Interstitial ordering on the honeycomb lattice, with V₁, V₂, V₃ and W

The infinite honeycomb lattice consists of the integer points (x, y) with x − y not divisible by 3, with metric R² = x² + xy + y². Each site has an occupation n = 0 or 1, and H = Σ V nᵢnⱼ + Σ W nᵢnⱼnₖ, counting each pair once, with couplings labelled by symmetry class. The particles model guest atoms in one gallery of prismatic sites, ignoring any lower symmetry of the host. W acts on every image of the equilateral triangle (2,0), (0,1), (1,2) (1 per site).

class | R² | example | pairs per site
1 | 1 | (1,0) to (0,1) | 3/2
2 | 3 | (2,0) to (0,1) | 3
3 | 4 | (−1,0) to (1,0) | 3/2

Bound the least energy per site E₀ at each filling θ from 0 to 1, for (V₁, V₂, V₃, W) = (4, 2, 2, 1), (8, 5, 3, 1), (5, 2, 1, 1), (8, 1, 2, 1) and (3, 2, 1, −1).

With spatial averages θ = ⟨n⟩, P = ⟨nᵢnⱼ⟩ and T = ⟨nᵢnⱼnₖ⟩, the energy per site is E = (3/2)V₁P₁ + 3V₂P₂ + (3/2)V₃P₃ + WT. An inequality that holds in every state of a small cluster can be averaged over all the cluster's symmetry images. That makes it a linear constraint on these moments in any configuration, periodic or not. Below, a, b, c, … are the values on a cluster's sites, in order, and brackets give the classes of their pairs. Coexisting domains of two structures attain the chord between their points (θ, E). Kanamori's method proves a chord to be E₀ by writing E minus the chord as a sum of nonnegative terms.

For (4, 2, 2, 1), E = 6P₁ + 6P₂ + 3P₃ + T. A search of periodic cells suggests these structures, with moments (θ, P₁, P₂, P₃, T):
I: the empty lattice; (0, 0, 0, 0, 0); E = 0
II: particles only at (1,0), with periods (3,0), (0,3) (6-site √3×√3 cell); (1/6, 0, 0, 0, 0); E = 0
III: particles only where x − y ≡ 1, 5 mod 9 (6-site cell); (1/3, 0, 1/9, 1/9, 0); E = 1
IV: particles only where x − y ≡ 1, 2 mod 6 (4-site cell); (1/2, 1/3, 1/6, 0, 0); E = 3
V: vacancies only where x + y ≡ 0 mod 3 (6-site √3×√3 cell); (2/3, 4/9, 1/3, 4/9, 0); E = 6
VI: vacancies only at (0,1), with periods (3,0), (0,3) (6-site √3×√3 cell); (5/6, 2/3, 2/3, 2/3, 1/2); E = 21/2
VII: the full lattice; (1, 1, 1, 1, 1); E = 16

Chord I–II is exact, as E = 6P₁ + 6P₂ + 3P₃ + T ≥ 0.
On the regular hexagon a (1,0), b (2,0), c (0,1), d (2,1), e (0,2), f (1,2) [ab, ac, bd, ce, df, ef in class 1; ad, ae, bc, bf, cf, de in 2; af, be, cd in 3], the integer N = a+b+c+d+e+f has ⟨N⟩ = 6θ and ⟨N²⟩ = 6θ + 12P₁ + 12P₂ + 6P₃, so (N−1)(N−2) ≥ 0 gives L₁ = 1 − 6θ + 6P₁ + 6P₂ + 3P₃ ≥ 0.
Chord II–III is exact, as E − (6θ − 1) = L₁ + T ≥ 0.
On the sites of L₁, N = a+b+c+d+e+f has ⟨N⟩ = 6θ and ⟨N²⟩ = 6θ + 12P₁ + 12P₂ + 6P₃, so (N−2)(N−3) ≥ 0 gives L₂ = 1 − 4θ + 2P₁ + 2P₂ + P₃ ≥ 0.
Chord III–IV is exact, as E − (12θ − 3) = 3L₂ + T ≥ 0.
On the sites of L₁, N = a+b+c+d+e+f has ⟨N⟩ = 6θ and ⟨N²⟩ = 6θ + 12P₁ + 12P₂ + 6P₃, so (N−3)(N−4) ≥ 0 gives L₃ = 2 − 6θ + 2P₁ + 2P₂ + P₃ ≥ 0.
Chord IV–V is exact, as E − (18θ − 6) = 3L₃ + T ≥ 0.
On (2,0), (0,1) [in class 2], L₄ = ⟨(1−a)(1−b)⟩ = 1 − 2θ + P₂ ≥ 0.
On the equilateral triangle a (2,0), b (0,1), c (1,2) [all pairs in class 2; abc in T], ⟨a(1−b)(1−c) + b(1−a)(1−c) + c(1−a)(1−b)⟩ = 3θ − 6P₂ + 3T, so L₅ = θ − 2P₂ + T ≥ 0.
On the sites of L₁, N = a+b+c+d+e+f has ⟨N⟩ = 6θ and ⟨N²⟩ = 6θ + 12P₁ + 12P₂ + 6P₃, so (N−4)(N−5) ≥ 0 gives L₆ = 10 − 24θ + 6P₁ + 6P₂ + 3P₃ ≥ 0.
Chord V–VI is exact, as E − (27θ − 12) = 2L₄ + L₅ + L₆ ≥ 0.
On (−1,0), (1,0) [in class 3], L₇ = ⟨(1−a)(1−b)⟩ = 1 − 2θ + P₃ ≥ 0.
On (1,0), (0,1) [in class 1], L₈ = ⟨(1−a)(1−b)⟩ = 1 − 2θ + P₁ ≥ 0.
Chord VI–VII is exact, as E − (33θ − 17) = 8L₄ + L₅ + 3L₇ + 6L₈ ≥ 0.

So at chemical potential μ the ground state has θ = 1/6 for 0 < μ < 6, θ = 1/3 for 6 < μ < 12, θ = 1/2 for 12 < μ < 18, θ = 2/3 for 18 < μ < 27 and θ = 5/6 for 27 < μ < 33. A linear program at fixed θ also bounds E₀, starting from the range that the one-site moment leaves each term alone (Fréchet's inequalities). The table gives its bound at the θ of II, III, IV, V and VI as larger clusters are admitted, and the worst gap there, relative to the 26/27 by which V beats a random arrangement with the same θ, which has E = 188/27.

θ | 1/6 | 1/3 | 1/2 | 2/3 | 5/6 | gap
each term alone (Fréchet) | 0 | 0 | 0 | 5 | 21/2 | 312%
plus L on ≤ 3 sites | 0 | 0 | 0 | 5 | 21/2 | 312%
plus L on ≤ 6 sites | 0 | 1 | 3 | 6 | 21/2 | 0

For (8, 5, 3, 1), E = 12P₁ + 15P₂ + (9/2)P₃ + T. The candidates are:
I: θ = 0, E = 0
II: θ = 1/6, E = 0
VIII: particles only where 4x − y ≡ 1, 11 mod 12 (8-site cell); (1/4, 0, 0, 1/6, 0); E = 3/4
IX: particles only where x + y ≡ 0 mod 3 (6-site √3×√3 cell); (1/3, 1/9, 0, 1/9, 0); E = 11/6
X: particles only where 4x − y ≡ 1, 2, 4, 11 mod 12 (8-site cell); (1/2, 1/6, 1/6, 1/3, 0); E = 6
V: θ = 2/3, E = 37/3
XI: vacancies only where 4x − y ≡ 1, 11 mod 12 (8-site cell); (3/4, 1/2, 1/2, 2/3, 1/4); E = 67/4
VI: θ = 5/6, E = 43/2
VII: θ = 1, E = 65/2

Chord I–II is exact, as E = 12P₁ + 15P₂ + (9/2)P₃ + T ≥ 0.
Chord II–VIII is exact, as E − (9θ − 3/2) = (3/2)L₁ + 3P₁ + 6P₂ + T ≥ 0.
On the centred triangle a (1,−1), b (1,0), c (2,0), d (0,1) [ab, bc, bd in 1; ac, ad, cd in 2], N = a+b+c+d has ⟨N⟩ = 4θ and ⟨N²⟩ = 4θ + 6P₁ + 6P₂, so (N−1)(N−2) ≥ 0 gives L₉ = 1 − 4θ + 3P₁ + 3P₂ ≥ 0.
Chord VIII–IX is exact, as E − (13θ − 5/2) = (3/2)L₁ + L₉ + 3P₂ + T ≥ 0.
On the sites of L₅, L₁₀ = ⟨(1−a)(1−b)(1−c)⟩ = 1 − 3θ + 3P₂ − T ≥ 0.
Chord IX–X is exact, as E − (25θ − 13/2) = (9/2)L₂ + L₉ + L₁₀ + 2T ≥ 0.
On the sites of L₉, N = a+b+c+d has ⟨N⟩ = 4θ and ⟨N²⟩ = 4θ + 6P₁ + 6P₂, so (N−2)(N−3) ≥ 0 gives L₁₁ = 3 − 8θ + 3P₁ + 3P₂ ≥ 0.
Chord X–V is exact, as E − (38θ − 13) = (9/2)L₃ + L₁₀ + L₁₁ + 2T ≥ 0.
Chord V–XI is exact, as E − (53θ − 23) = 5L₄ + L₅ + (3/2)L₆ + L₁₁ ≥ 0.
Chord XI–VI is exact, as E − (57θ − 26) = 8L₄ + L₅ + (3/2)L₆ + 3L₈ ≥ 0.
Chord VI–VII is exact, as E − (66θ − 67/2) = 17L₄ + L₅ + (9/2)L₇ + 12L₈ ≥ 0.
So θ = 1/6 for 0 < μ < 9, θ = 1/4 for 9 < μ < 13, θ = 1/3 for 13 < μ < 25, θ = 1/2 for 25 < μ < 38, θ = 2/3 for 38 < μ < 53, θ = 3/4 for 53 < μ < 57 and θ = 5/6 for 57 < μ < 66. At θ = 1/2 the linear program's bound, with Fréchet's inequalities always kept, drops from 6 to 11/2 without L₁₀. No other single L matters there.

For (5, 2, 1, 1), E = (15/2)P₁ + 6P₂ + (3/2)P₃ + T. The candidates are:
I: θ = 0, E = 0
II: θ = 1/6, E = 0
VIII: θ = 1/4, E = 1/4
III: θ = 1/3, E = 5/6
X: θ = 1/2, E = 11/4
V: θ = 2/3, E = 6
XI: θ = 3/4, E = 8
VI: θ = 5/6, E = 21/2
VII: θ = 1, E = 16

Chord I–II is exact, as E = (15/2)P₁ + 6P₂ + (3/2)P₃ + T ≥ 0.
Chord II–VIII is exact, as E − (3θ − 1/2) = (1/2)L₁ + (9/2)P₁ + 3P₂ + T ≥ 0.
Chord VIII–III is exact, as E − (7θ − 3/2) = (1/2)L₁ + L₉ + (3/2)P₁ + T ≥ 0.
On the regular hexagon a (1,0), b (2,0), c (0,1), d (2,1), e (0,2), f (1,2), add these lines, whose means follow the arrows:
  −(a + b + c + d + e + f) → −6θ
  ab + ac + bd + ce + df + ef → 6P₁
  ade + bcf → 2T
Over 2⁶ states the least sum is −2, so L₁₂ = 1 − 3θ + 3P₁ + T ≥ 0.
Chord III–X is exact, as E − ((23/2)θ − 3) = (3/2)L₂ + L₉ + (1/2)L₁₂ + (1/2)T ≥ 0.
On the sites of L₁₂, add:
  −2(a + b + c + d + e + f) → −12θ
  ab + ac + bd + ce + df + ef → 6P₁
  af + be + cd → 3P₃
  2(ade + bcf) → 4T
Over 2⁶ states the least sum is −4, so L₁₃ = 4 − 12θ + 6P₁ + 3P₃ + 4T ≥ 0.
Chord X–V is exact, as E − ((39/2)θ − 7) = (3/4)L₃ + (3/2)L₁₁ + (1/4)L₁₃ ≥ 0.
Chord V–XI is exact, as E − (24θ − 10) = (1/2)L₄ + L₅ + (1/2)L₆ + (3/2)L₁₁ ≥ 0.
Chord XI–VI is exact, as E − (30θ − 29/2) = 5L₄ + L₅ + (1/2)L₆ + (9/2)L₈ ≥ 0.
Chord VI–VII is exact, as E − (33θ − 17) = 8L₄ + L₅ + (3/2)L₇ + (15/2)L₈ ≥ 0.
So θ = 1/6 for 0 < μ < 3, θ = 1/4 for 3 < μ < 7, θ = 1/3 for 7 < μ < 23/2, θ = 1/2 for 23/2 < μ < 39/2, θ = 2/3 for 39/2 < μ < 24, θ = 3/4 for 24 < μ < 30 and θ = 5/6 for 30 < μ < 33.

For (8, 1, 2, 1), E = 12P₁ + 3P₂ + 3P₃ + T. The candidates are:
I: θ = 0, E = 0
II: θ = 1/6, E = 0
XII: particles only at (2,0), (0,1), with periods (3,0), (0,3) (6-site √3×√3 cell); (1/3, 0, 1/6, 0, 0); E = 1/2
XIII: particles only where x − y ≡ 1 mod 3 (2-site cell); (1/2, 0, 1/2, 0, 1/2); E = 2
XIV: vacancies only where x − y ≡ 1, 5 mod 9 (6-site cell); (2/3, 1/3, 4/9, 4/9, 1/3); E = 7
VI: θ = 5/6, E = 25/2
VII: θ = 1, E = 19

Chord I–II is exact, as E = 12P₁ + 3P₂ + 3P₃ + T ≥ 0.
Chord II–XII is exact, as E − (3θ − 1/2) = (1/2)L₁ + 9P₁ + (3/2)P₃ + T ≥ 0.
Chord XII–XIII is exact, as E − (9θ − 5/2) = (3/2)L₂ + (1/4)L₁₃ + (15/2)P₁ + (3/4)P₃ ≥ 0.
On the sites of L₁₂, add:
  −3(a + b + c + d + e + f) → −18θ
  ab + ac + bd + ce + df + ef → 6P₁
  af + be + cd → 3P₃
  ade + bcf → 2T
Over 2⁶ states the least sum is −8, so L₁₄ = 8 − 18θ + 6P₁ + 3P₃ + 2T ≥ 0.
Chord XIII–XIV is exact, as E − (30θ − 13) = (3/2)L₃ + 6L₈ + (1/2)L₁₄ ≥ 0.
Chord XIV–VI is exact, as E − (33θ − 15) = 6L₈ + L₁₀ + L₁₄ ≥ 0.
Chord VI–VII is exact, as E − (39θ − 20) = 5L₄ + L₅ + 3L₇ + 12L₈ ≥ 0.
So θ = 1/6 for 0 < μ < 3, θ = 1/3 for 3 < μ < 9, θ = 1/2 for 9 < μ < 30, θ = 2/3 for 30 < μ < 33 and θ = 5/6 for 33 < μ < 39.

For (3, 2, 1, −1), E = (9/2)P₁ + 6P₂ + (3/2)P₃ − T. The candidates are:
I: θ = 0, E = 0
II: θ = 1/6, E = 0
VIII: θ = 1/4, E = 1/4
IX: θ = 1/3, E = 2/3
X: θ = 1/2, E = 9/4
XIV: θ = 2/3, E = 9/2
VI: θ = 5/6, E = 15/2
VII: θ = 1, E = 11

On the sites of L₅, ⟨ab(1−c) + ac(1−b) + bc(1−a)⟩ = 3P₂ − 3T, so L₁₅ = P₂ − T ≥ 0.
Chord I–II is exact, as E = L₁₅ + (9/2)P₁ + 5P₂ + (3/2)P₃ ≥ 0.
Chord II–VIII is exact, as E − (3θ − 1/2) = (1/2)L₁ + L₁₅ + (3/2)P₁ + 2P₂ ≥ 0.
Chord VIII–IX is exact, as E − (5θ − 1) = (1/2)L₁ + (1/2)L₉ + L₁₅ + (1/2)P₂ ≥ 0.
On the sites of L₁₂, add:
  −3(a + b + c + d + e + f) → −18θ
  ab + ac + bd + ce + df + ef → 6P₁
  2(ad + ae + bc + bf + cf + de) → 12P₂
  af + be + cd → 3P₃
  −2(ade + bcf) → −4T
Over 2⁶ states the least sum is −5, so L₁₆ = 5 − 18θ + 6P₁ + 12P₂ + 3P₃ − 4T ≥ 0.
Chord IX–X is exact, as E − ((19/2)θ − 5/2) = (3/4)L₂ + (1/2)L₉ + (1/4)L₁₆ ≥ 0.
On the sites of L₁₂, add:
  −2(a + b + c + d + e + f) → −12θ
  ab + ac + bd + ce + df + ef → 6P₁
  ad + ae + bc + bf + cf + de → 6P₂
  −(ade + bcf) → −2T
Over 2⁶ states the least sum is −4, so L₁₇ = 2 − 6θ + 3P₁ + 3P₂ − T ≥ 0.
Chord X–XIV is exact, as E − ((27/2)θ − 9/2) = (3/2)L₃ + (1/2)L₁₀ + (1/2)L₁₇ ≥ 0.
Chord XIV–VI is exact, as E − (18θ − 15/2) = (3/2)L₈ + 2L₁₀ + (1/2)L₁₄ ≥ 0.
Chord VI–VII is exact, as E − (21θ − 10) = 3L₄ + (3/2)L₇ + (9/2)L₈ + L₁₀ ≥ 0.
So θ = 1/6 for 0 < μ < 3, θ = 1/4 for 3 < μ < 5, θ = 1/3 for 5 < μ < 19/2, θ = 1/2 for 19/2 < μ < 27/2, θ = 2/3 for 27/2 < μ < 18 and θ = 5/6 for 18 < μ < 21. At θ = 1/3 the linear program's bound drops from 2/3 to 1/2 without L₉. No other single L matters there.

The searches whose results were kept took 0.8 s.